Quantum Max Cut on a graph with 11 vertices and 18 edges

On 11 qubits, hᵢⱼ = (1 − SWAPᵢⱼ)/2 projects on a singlet. Bound the top eigenvalue λ of Σ hᵢⱼ over the 18 edges 1–2, 1–9, 2–3, 2–7, 3–4, 3–7, 3–10, 4–5, 4–10, 5–6, 6–7, 6–8, 6–11, 7–8, 8–9, 9–10, 9–11, 10–11.

Bounds are rounded outwards (lower ones down, upper ones up). Percentages come from the printed bounds, and the share of λ that the matching achieves is rounded down.

Any state's score bounds λ from below. A maximum cut, {1,3,5,7,8,10,11} | {2,4,6,9}, misses 3–7, 3–10, 7–8, 10–11, and scores 14/2 as a product state. Singlets on the matching 1–9, 3–10, 4–5, 6–11, 7–8 leave 1/4 on the other edges, and score 5 + 13/4 = 8.25.

From above, a star of d edges has Σh ≤ (d+1)/2, so the positive parts of 2⟨h⟩ − 1 form a fractional matching. Its dual, yᵢ + yⱼ ≥ 1 with y = 1/2 on every vertex, gives λ ≤ (18 + 5.5)/2 = 11.75.

Squares of Hermitian operators are nonnegative, and expand by h² = h and {hᵢⱼ, hᵢₖ} = (hᵢⱼ + hᵢₖ − hⱼₖ)/2. Images are under (1 5)(2 4)(6 9)(7 10)(8 11).
  (6 − 5h₁,₂ − 3h₁,₉)² = 36 − 27.5h₁,₂ − 19.5h₁,₉ − 7.5h₂,₉, weight 6, 2 images
  (4 − h₆,₈ − 2h₇,₈ − 3h₈,₉)² = 16 − 4.5h₆,₈ − 8h₇,₈ − 10.5h₈,₉ − h₆,₇ − 1.5h₆,₉ − 3h₇,₉, weight 7, 2 images
  (6 − 2(h₁,₉ + h₉,₁₀) − 4h₈,₉ − h₉,₁₁)² = 36 − 13(h₁,₉ + h₉,₁₀) − 22h₈,₉ − 7h₉,₁₁ − 4(h₁,₈ + h₈,₁₀) − 2(h₁,₁₀ + h₈,₁₁) − (h₁,₁₁ + h₁₀,₁₁), weight 4, 2 images
  (3 − 2(h₂,₃ + h₂,₇ + h₃,₇))² = 9 − 6(h₂,₃ + h₂,₇ + h₃,₇), weight 28, 2 images
  (3 − 2(h₆,₇ + h₆,₈ + h₇,₈))² = 9 − 6(h₆,₇ + h₆,₈ + h₇,₈), weight 18, 2 images
The weighted sum is ≥ 0, with constant 2×6×36 + 2×7×16 + 2×4×36 + 2×28×9 + 2×18×9 = 1772. Dropping non-edges, each coefficient of −h should reach 168:
  1–2, 4–5: 6×27.5 = 165, short by 3 each
  1–9, 5–6: 6×19.5 + 4×13 = 169
  2–3, 3–4: 28×6 = 168
  2–7, 4–10: 28×6 = 168
  3–7, 3–10: 28×6 = 168
  6–7, 9–10: 7×1 + 4×13 + 18×6 = 167, short by 1 each
  6–8, 9–11: 7×4.5 + 4×7 + 18×6 = 167.5, short by 0.5 each
  6–11, 8–9: 7×10.5 + 4×22 = 161.5, short by 6.5 each
  7–8, 10–11: 7×8 + 4×1 + 18×6 = 168
Since h ≤ 1, λ ≤ (1772 + 22)/168 < 10.6786.

Diagonalization certifies 9.4858 ≤ λ ≤ 9.4859. Measured from the lower end, the stars are 24% off and these squares 13%. At level k of a hierarchy, a semidefinite program finds the best sum of squares of degree-k polynomials in Paulis or swaps:
  Pauli level 1 (30 moments): λ ≤ 13.1150, 38% off
  swap level 1 (540 moments, 0.1 s): λ ≤ 10.0171, 5.6% off
  Pauli level 2 (540 moments, 0.3 s): λ ≤ 9.7532, 2.8% off
  swap level 1 plus products of two edges (2310 moments, 7 s): λ ≤ 9.4956, 0.10% off

Uncertified ⟨h⟩ at swap level 1 (in brackets, the top eigenstate), for one edge of each symmetry class: 0.80 (0.83) on 1–2, 0.59 (0.53) on 1–9, 0.44 (0.30) on 2–3, 0.44 (0.47) on 2–7, 0.60 (0.66) on 3–7, 0.41 (0.41) on 6–7, 0.47 (0.63) on 6–8, 0.69 (0.68) on 6–11, 0.58 (0.24) on 7–8. The relaxation puts 17.771 on the 55 pairs within {1…11}, where a total spin ≥ 1/2 allows (11 − 1)(11 + 3)/8 = 17.5. That constraint alone gives 9.9688, closing 9% of the gap.

Total spin 11/2 scores 0. For each lower total spin S, the top eigenvalue, and its bound from swap level 1 with ⟨hS²⟩ = S(S+1)⟨h⟩ imposed:
  S = 9/2, irrep [10,1], dimension 11 − 1 = 10: 2.939; bound 3.117
  S = 7/2, irrep [9,2], dimension 55 − 11 = 44: 5.632; bound 5.901
  S = 5/2, irrep [8,3], dimension 165 − 55 = 110: 7.710; bound 7.955
  S = 3/2, irrep [7,4], dimension 330 − 165 = 165: 8.967; bound 9.301
  S = 1/2, irrep [6,5], dimension 462 − 330 = 132: 9.486; bound 9.964
Only S = 1/2 has a bound reaching λ.

By the printed squares alone, the matching achieves 8.25/10.6786 ≥ 77.2% of λ.